The order of the low levels of LiHe₂H⁶⁺ (line, R = 0.8 bohr)

Two electrons move in the continuum around fixed nuclei: He(1), Li, H and He(2) lie on a line in that order, with spacing R, where R = 0.8. In atomic units Ĥ = h₁ + h₂ + 1/r₁₂, with h = −∇²/2 − 2/r_He(1) − 3/r_Li − 1/r_H − 2/r_He(2). Energies omit the nuclear repulsion, 2/0.8 + 3/0.8 + 6/0.8 + 2/1.6 + 6/1.6 + 4/2.4 ≈ 20.417. The point group is C∞v, of whose rotations about the z axis only multiples of 45° are used to sort the states. Levels are numbered 1¹Σ⁺, 2¹Σ⁺, … in each sector. How much of their order can be proved?

Bounds are rounded outwards (lower ones down, upper ones up). Gaps come from the printed numbers.

The states of h below −2.33 are counted by the eigenvalues above 1 of its Birman–Schwinger kernel. Expanding that in 1540 Sturmians, with a bound on the rest, shows that eigenvalue number 16 is at most 0.958, so there are only 15: 7×σ + 3×π + δ. Gaussian orbitals |i⟩ approximate those, and 3×π + 6×σ + δ more allow for correlation. Bounds on their residuals prove h ≥ Σ eᵢ|i⟩⟨i| − 2.33(1 − P), where P projects on all 29. These are the main ones used below, with their radius about the centre of charge, their mean inverse distance from each kind of centre (which shows where they sit) and their e:

orbital | √⟨r²⟩ | ⟨1/r_He(1)⟩ | ⟨1/r_Li⟩ | ⟨1/r_H⟩ | ⟨1/r_He(2)⟩ | e
1σ | 0.655 | 1.38 | 3.01 | 1.23 | 0.62 | −9.539
2σ | 1.11 | 1.12 | 1.03 | 1.55 | 1.37 | −6.512
3σ | 1.32 | 1.55 | 1.25 | 0.93 | 1.19 | −5.477
1π | 1.19 | 0.85 | 1.11 | 0.90 | 0.61 | −4.573
4σ | 1.5 | 0.69 | 1.08 | 0.90 | 0.99 | −3.847
2π | 1.7 | 0.68 | 0.71 | 0.77 | 0.73 | −3.276
5σ | 1.8 | 0.72 | 0.75 | 1.06 | 0.74 | −3.248

Without repulsion a configuration has its bare energy, the sum of its e. A state with an electron outside P is only known to lie above −9.539 − 2.33 = −11.869, a ceiling on every bound from these orbitals. Bazley's projection restores part of the repulsion: by Cauchy–Schwarz, 1/r₁₂ is at least the operator that is (Q r₁₂ Q)⁻¹ on a set Q of configurations and 0 elsewhere, so that replacement lowers every level. Here Q holds all 841 products, and the true Ĥ in the same space gives upper bounds (12 s). Each gap is relative to the level's distance below the one-electron ion at −9.537.

level | leading configuration (uncertified) | its bare energy | lower | upper | gap
1¹Σ⁺ | (1σ)² 97% | −9.539 − 9.539 = −19.078 | −17.428 | −17.304 | 1.6%
1³Σ⁺ | 1σ 2σ 97% | −9.539 − 6.512 = −16.051 | −15.238 | −15.226 | 0.21%
2¹Σ⁺ | 1σ 2σ 92% | −9.539 − 6.512 = −16.051 | −15.072 | −15.037 | 0.64%
2³Σ⁺ | 1σ 3σ 97% | −9.539 − 5.477 = −15.016 | −14.162 | −14.144 | 0.39%
3¹Σ⁺ | 1σ 3σ 90% | −9.539 − 5.477 = −15.016 | −13.903 | −13.821 | 1.9%
1³Π | 1σ 1π 98% | −9.539 − 4.573 = −14.112 | −13.235 | −13.218 | 0.46%
1¹Π | 1σ 1π 95% | −9.539 − 4.573 = −14.112 | −13.111 | −13.068 | 1.2%
3³Σ⁺ | 1σ 4σ 99% | −9.539 − 3.847 = −13.386 | −12.661 | −12.636 | 0.81%
4¹Σ⁺ | 1σ 4σ 91% | −9.539 − 3.847 = −13.386 | −12.539 | −12.461 | 2.7%
5¹Σ⁺ | 1σ 5σ 53% | −9.539 − 3.248 = −12.787 | −12.184 | −12.155 | 1.1%
2³Π | 1σ 2π 98% | −9.539 − 3.276 = −12.815 | −12.172 | −12.143 | 1.1%
2¹Π | 1σ 2π 97% | −9.539 − 3.276 = −12.815 | −12.154 | −12.114 | 1.6%
4³Σ⁺ | 1σ 5σ 95% | −9.539 − 3.248 = −12.787 | −12.150 | −12.127 | 0.89%

The same calculation puts every other level at −12.015 or above, so exactly 5·1 + 2·2 + 4·3 + 2·6 = 33 states lie lower, counting each level's spin and spatial degeneracy. The proved order is 1¹Σ⁺ < 1³Σ⁺ < 2¹Σ⁺ < 2³Σ⁺ < 3¹Σ⁺ < 1³Π < 1¹Π < 3³Σ⁺ < 4¹Σ⁺ < {5¹Σ⁺, 2³Π, 2¹Π, 4³Σ⁺}, with chains of overlapping enclosures in braces. Within braces, 5¹Σ⁺ lies below 2¹Π and 4³Σ⁺. Repulsion puts 5¹Σ⁺ below 2¹Π, although 1σ 5σ starts 0.028 above 1σ 2π.

Separate Temple–Lehmann bounds with correlated Gaussians narrow 1¹Σ⁺ to [−17.3127598, −17.3126746], 1³Σ⁺ to [−15.228160, −15.227516] and 1³Π to [−13.22174, −13.22069].

Where one configuration makes up at least half of both a triplet and a singlet of the same symmetry, the best of these enclosures test Hund's rule. The means are those of the pure configuration in each spin:

configuration | levels | ⟨r₁₂⟩ | ⟨1/r₁₂⟩ | singlet − triplet | lower level
1σ 2σ | 1³Σ⁺, 2¹Σ⁺ | 1.36, 1.17 | 0.861, 1.14 | [0.155516, 0.191160] | triplet
1σ 3σ | 2³Σ⁺, 3¹Σ⁺ | 1.36, 1.26 | 0.873, 1.21 | [0.241, 0.341] | triplet
1σ 1π | 1³Π, 1¹Π | 1.27, 1.14 | 0.930, 1.14 | [0.10969, 0.15374] | triplet
1σ 4σ | 3³Σ⁺, 4¹Σ⁺ | 1.56, 1.53 | 0.762, 0.968 | [0.097, 0.200] | triplet
1σ 2π | 2³Π, 2¹Π | 1.71, 1.70 | 0.685, 0.722 | [−0.011, 0.058] | undecided
1σ 5σ | 4³Σ⁺, 5¹Σ⁺ | 1.79, 1.78 | 0.694, 0.759 | [−0.057, −0.005] | singlet